Two electrons on a 3-sphere, between two solvable couplings

Two electrons on the surface of a 3-sphere in ℝ⁴ have H = −½(∇₁² + ∇₂²) + V, with V = 20/r along the chord r, for unit radius. For a radius of 20 bohr the energy is E/400 hartree. E is the lowest level of symmetry ¹D°, whose states are functions of r times (x₁y₂ − x₂y₁)(z₁ − z₂) + (x₁z₂ − x₂z₁)(y₁ − y₂).

Bounds are rounded outwards (lower ones down, upper ones up), and λ's fraction of the way between the solvable couplings is rounded down. Relative errors come from the printed numbers.

Write the state as f(r) times the free state with orbital momenta 1 and 2. On f, H = 11/2 + K + V, and means ⟨…⟩ have the weight r⁶(4 − r²)^(3/2) on [0, 2]. Here Krᵏ = ¼k(k + 10) rᵏ − k(k + 5) rᵏ⁻². With V = λ/r and ε = E − 11/2, f = Σcₖrᵏ needs k(k + 5)cₖ = λcₖ₋₁ + [¼(k − 2)(k + 8) − ε]cₖ₋₂, with c₀ = 1.

To end at degree 3 the series needs ε = 39/4, and then c₁ = (1/6)λ, c₂ = −39/56 + (1/84)λ², c₃ = −(313/4032)λ + (1/2016)λ³ and c₄ = 65/896 − (493/145152)λ² + (1/72576)λ⁴. The largest zero of c₄, λ² = 493/4 + √(158809/16), λ ≈ 14.9291, gives the nodeless ground state f ≈ 1 + 2.488r + 1.957r² + 0.4915r³.

To end at degree 4 the series needs ε = 14, and then c₁ = (1/6)λ, c₂ = −1 + (1/84)λ², c₃ = −(23/192)λ + (1/2016)λ³, c₄ = 2/9 − (289/48384)λ² + (1/72576)λ⁴ and c₅ = (337/23040)λ − (391/2419200)λ³ + (1/3628800)λ⁵. The largest zero of c₅, λ² = 1173/4 + √(526689/16), λ ≈ 21.7872, gives likewise f ≈ 1 + 3.631r + 4.651r² + 2.520r³ + 0.4916r⁴.

ε(λ) is concave, being a minimum of linear functions, and λ = 20 lies at least 0.73940 of the way from 14.9291 to 21.7872, so ε ≥ 39/4 + 0.73940 × 17/4 ≥ 12.8924. The two exact states, used as trial states, give the tangents 39/4 + 5.0709 × 0.62726 ≤ 12.9308 and 14 − 1.7872 × 0.61294 ≤ 12.9046, whose slopes are their means of 1/r.

At λ = 20 itself, take ε = 12.81, the best from a scan, and stop at degree 4, working with exact coefficients and rounding only for display:
f ≈ 1 + (10/3)r + 3.8469r² + 1.8085r³ + 0.27703r⁴
(K + V − 12.81)f ≈ 0.006567r³ + 0.3297r⁴.
Both are positive, so Barta gives ε ≥ 12.81.
With 14.19 and degree 3:
f ≈ 1 + (10/3)r + 3.7483r² + 1.5347r³
(K + V − 14.19)f ≈ −0.004406r² − 6.814r³.
Their signs differ everywhere, so the mean energy is lower and ε ≤ 14.19.

⟨Krᵏ⟩ = 0 and ⟨r⟩ = μ = (16384/3465)/π ≈ 1.505105 give ⟨r²⟩ = 7/3, ⟨r³⟩ = (32/13)μ, ⟨r⁴⟩ = 6, ⟨r⁵⟩ = (256/39)μ, ⟨r⁶⟩ = 33/2, ⟨r⁷⟩ = (4096/221)μ and ⟨r⁸⟩ = 143/3. So Barta's unrounded f has ⟨f²⟩ ≈ 604.25, mean 12.81 + 0.0916795 and variance 0.000369. The series ends at degree 5 with one change of sign at λ ≈ 17.19, where the second level is therefore at least 75/4, and it rises with λ, so Temple subtracts 0.000369/(75/4 − 12.9016795).

Against the estimate ε ≈ 12.90163232 from 14 powers:
method | ε | relative error
chord | ≥ 12.8924 | 0.072%
series of degree 4 | ≥ 12.81 | 0.71%
Temple | ≥ 12.901616 | 0.00013%
better tangent | ≤ 12.9046 | 0.023%
series of degree 3 | ≤ 14.19 | 10%
mean of Barta's f | ≤ 12.901680 | 0.00037%
Hence 18.401616 ≤ E ≤ 18.401680.